Temple's inequality by Wick ordering in two dimensions

(a) A particle in two dimensions has H = −∇² + V with V = x⁴/10 + x²y²/4 + y⁴/10 (ħ²/2m = 1). E₀ is its lowest energy. Enclose E₀ from the mean and variance of H in a Gaussian.
(b) As in (a), with V = 2x⁴ + x²y²/4 + y⁴/10.

Bounds are rounded outwards (lower ones down, upper ones up), and energy variances are rounded up. Gaps and percentages come from the rounded numbers as printed.

(a) The ground state is unchanged by every reversal of coordinates that keeps V; let E₁ be the next such level. With V₀ = x² + y²,
  V − V₀ = (1/10)(x² + y² − 5)² + x²y²/20 − 5/2
V₀'s first such excited state is the one that grows as x² times its Gaussian, at 1 + 1 + 2 + 2 = 6, so E₁ ≥ 6 − 5/2 = 7/2 = ρ. If E₁ ≥ ρ, then (H − E₀)(H − ρ) ≥ 0, so a state of mean energy η < ρ and variance σ² gives Temple's bounds η − σ²/(ρ − η) ≤ E₀ ≤ η.

If a Gaussian φ² gives x the variance α, the Wick powers :x²: = x² − α, :x³: = x³ − 3αx and :x⁴: = x⁴ − 6αx² + 3α² are orthogonal, with ⟨(:xⁿ:)²⟩ = n!αⁿ. Mixed powers are their products. In them, the constant term of Hφ/φ is η and the rest gives σ².

Take φ = e^(−x²/2 − y²/2), with variances (1/2, 1/2). Then
  Hφ/φ = x⁴/10 + x²y²/4 + y⁴/10 − x² − y² + 2
    = (1/10):x⁴: + (1/4):x²y²: + (1/10):y⁴: − (23/40):x²: − (23/40):y²: + 97/80
  σ² = (1/10)²(3/2) + (1/4)²(1/4) + (1/10)²(3/2) + (23/40)²(1/2) + (23/40)²(1/2) ≤ 0.377
with 44% of that from :x²:. So η = 97/80 and E₀ ≥ 97/80 − 0.377/(7/2 − 97/80) = 76691/73200 > 1.047.

Take φ = e^(−3x²/8 − 3y²/8), with variances (2/3, 2/3). Then
  Hφ/φ = x⁴/10 + x²y²/4 + y⁴/10 − 9x²/16 − 9y²/16 + 3/2
    = (1/10):x⁴: + (1/4):x²y²: + (1/10):y⁴: + (1/240):x²: + (1/240):y²: + 203/180
  σ² = (1/10)²(128/27) + (1/4)²(64/81) + (1/10)²(128/27) + (1/240)²(8/9) + (1/240)²(8/9) ≤ 0.145
with 34% of that from :x²y²:. So η = 203/180 and E₀ ≥ 203/180 − 0.145/(7/2 − 203/180) = 81983/76860 > 1.066.

So 1.066 ≤ E₀ ≤ 1.128, a gap of 5.6% of the zero-point energy. Numerically (uncertified) E₀ ≈ 1.1104. On the same scale the lower bounds 1.047 and 1.066 miss it by 5.7% and 4.0%, and the upper bounds 1.213 and 1.128 by 9.2% and 1.6%.

(b) With V₀ = 16x²/9 + 4y²/9,
  V − V₀ = 2(x² + y²/16 − 4/9)² + (59/640)(y² − 320/177)² − 3328/4779
V₀'s first such excited state is the one that grows as y² times its Gaussian, at 4/3 + 2/3 + 4/3 + 4/3 = 14/3, so E₁ ≥ 14/3 − 3328/4779 > 39/10 = ρ.

Take φ = e^(−x² − y²/2), with variances (1/4, 1/2). Then
  Hφ/φ = 2x⁴ + x²y²/4 + y⁴/10 − 4x² − y² + 3
    = 2:x⁴: + (1/4):x²y²: + (1/10):y⁴: − (7/8):x²: − (51/80):y²: + 317/160
  σ² = 2²(3/32) + (1/4)²(1/16) + (1/10)²(3/2) + (7/8)²(1/8) + (51/80)²(1/2) ≤ 0.693
with 54% of that from :x⁴:. So η = 317/160 and E₀ ≥ 317/160 − 0.693/(39/10 − 317/160) > 1.620.

Take φ = e^(−x² − y²/3), with variances (1/4, 3/4). Then
  Hφ/φ = 2x⁴ + x²y²/4 + y⁴/10 − 4x² − 4y²/9 + 8/3
    = 2:x⁴: + (1/4):x²y²: + (1/10):y⁴: − (13/16):x²: + (49/720):y²: + 1847/960
  σ² = 2²(3/32) + (1/4)²(9/64) + (1/10)²(243/32) + (13/16)²(1/8) + (49/720)²(9/8) ≤ 0.548
with 68% of that from :x⁴:. So η = 1847/960 and E₀ ≥ 1847/960 − 0.548/(39/10 − 1847/960) > 1.646.

So 1.646 ≤ E₀ ≤ 1.924, a gap of 15% of the zero-point energy. Numerically (uncertified) E₀ ≈ 1.8812. On the same scale the lower bounds 1.620 and 1.646 miss it by 14% and 13%, and the upper bounds 1.982 and 1.924 by 5.4% and 2.3%.